Ground state of a quantum graph with one independent loop and four Dirichlet ends

The wires are AB, AE, BE, CO of length 2; AD, BC, CF, DO, DO of length 3; EO of length 6. On each, the Hamiltonian is −d²/dx². At an end marked O, ψ = 0. At the vertices A to F, ψ is continuous and its outgoing slopes add up to zero. Bound the lowest level λ₁.

Bounds are rounded outwards (lower ones down, upper ones up), and the tabulated energies are rounded up. Gaps come from the printed bounds.

The total length is 29, and cutting CF would isolate a part from O, so rearrangement onto an interval with one free end gives λ₁ ≥ π²/3364 ≥ 0.00293.

The torsion function w solves −w″ = 1. Its vertex values, named after the vertices, obey Σ(own − neighbour's)/ℓ = Σℓ/2, summed over a vertex's wires, of lengths ℓ:

8A − 3B − 2D − 3E = 21
−3A + 8B − 2C − 3E = 21
−2B + 7C − 2F = 24
−2A + 6D = 27
−3A − 3B + 7E = 30
−2C + 2F = 9

So (A, B, C, D, E, F) = (10620, 10926, 7050, 5367, 10974, 8877)/406.

wire | ℓ | w, with x from the first end | maximum | ∫w | ∫w²
AB | 2 | 5310/203 + 559x/406 − x²/2 | 27.11 at x = 559/406 | 53.74 | 1443.9
AD | 3 | 5310/203 − 571x/203 − x²/2 | 26.16 at A | 61.32 | 1295.4
AE | 2 | 5310/203 + 583x/406 − x²/2 | 27.19 at x = 583/406 | 53.85 | 1450.3
BC | 3 | 5463/203 − 683x/406 − x²/2 | 26.91 at B | 68.66 | 1594.7
BE | 2 | 5463/203 + 215x/203 − x²/2 | 27.47 at x = 215/203 | 54.61 | 1491.0
CF | 3 | 3525/203 + 3x − x²/2 | 21.86 at F | 61.09 | 1249.5
CO | 2 | 3525/203 − 3119x/406 − x²/2 | 17.36 at C | 18.03 | 212.9
DO | 3 | 5367/406 − 590x/203 − x²/2 | 13.22 at D | 22.08 | 206.5
DO | 3 | 5367/406 − 590x/203 − x²/2 | 13.22 at D | 22.08 | 206.5
EO | 6 | 5487/203 − 611x/406 − x²/2 | 27.03 at E | 99.09 | 2012.5

For a positive function, the least value of −w″/w is a lower bound (Barta), so λ₁ ≥ 1/max w ≥ 0.03640. As a trial state, w gives λ₁ ≤ ∫w/∫w² ≈ 514.55/11163, at most 0.04610.

A bound on λ₂ comes from the trace of the Green function. Between vertices it is the inverse R of the conductance matrix, and 609R has the lower triangle

A: 1242
B: 900 1270
C: 360 508 934
D: 414 300 120 747
E: 918 930 372 306 1314
F: 360 508 934 120 372 2761

Setting ψ = 0 at all vertices lowers no level, and reduces Σ1/λₙ by T = Σℓ(Rᵤᵤ + Rᵤᵥ + Rᵥᵥ)/3 = (6824 + 7209 + 6948 + 8136 + 7028 + 13887 + 1868 + 2241 + 2241 + 7884)/1827 = 21422/609. It leaves the lowest levels π²/36 and π²/9. So 1/λ₁ ≤ T + 36/π², or λ₁ ≥ 0.02575, and 1/λ₂ ≤ T + 45/π² − 1/0.04610, or λ₂ ≥ 0.0554.

With more digits, the energy of w is 514.5472/11163.26 ≈ 0.0460929, and its variance is 29/11163.26 − 0.0460929² ≈ 0.0004733. Temple's bound is 0.0460929 − 0.0004733/(0.0554 − 0.0460929), which leaves nothing. Each further step solves −v″ = w and replaces w by v. The table gives its energy and variance, and Temple's bound both with λ₂ ≥ 0.0554 and with λ₂ ≥ 0.126, which an exact count of levels proves.

step | upper | variance | lower, with 0.0554 | with 0.126 | smaller gap/upper | time so far
1 | 0.04610 | 0.0004733 | no bound | 0.04017 | 13% | <1 ms
2 | 0.045210 | 4.62×10⁻⁶ | 0.044756 | 0.045152 | 0.13% | 2 ms
3 | 0.04519186 | 1.182×10⁻⁷ | 0.0451802 | 0.0451903 | 0.0035% | 3 ms
4 | 0.0451912374 | 5.137×10⁻⁹ | 0.045190734 | 0.045191173 | 0.00014% | 4 ms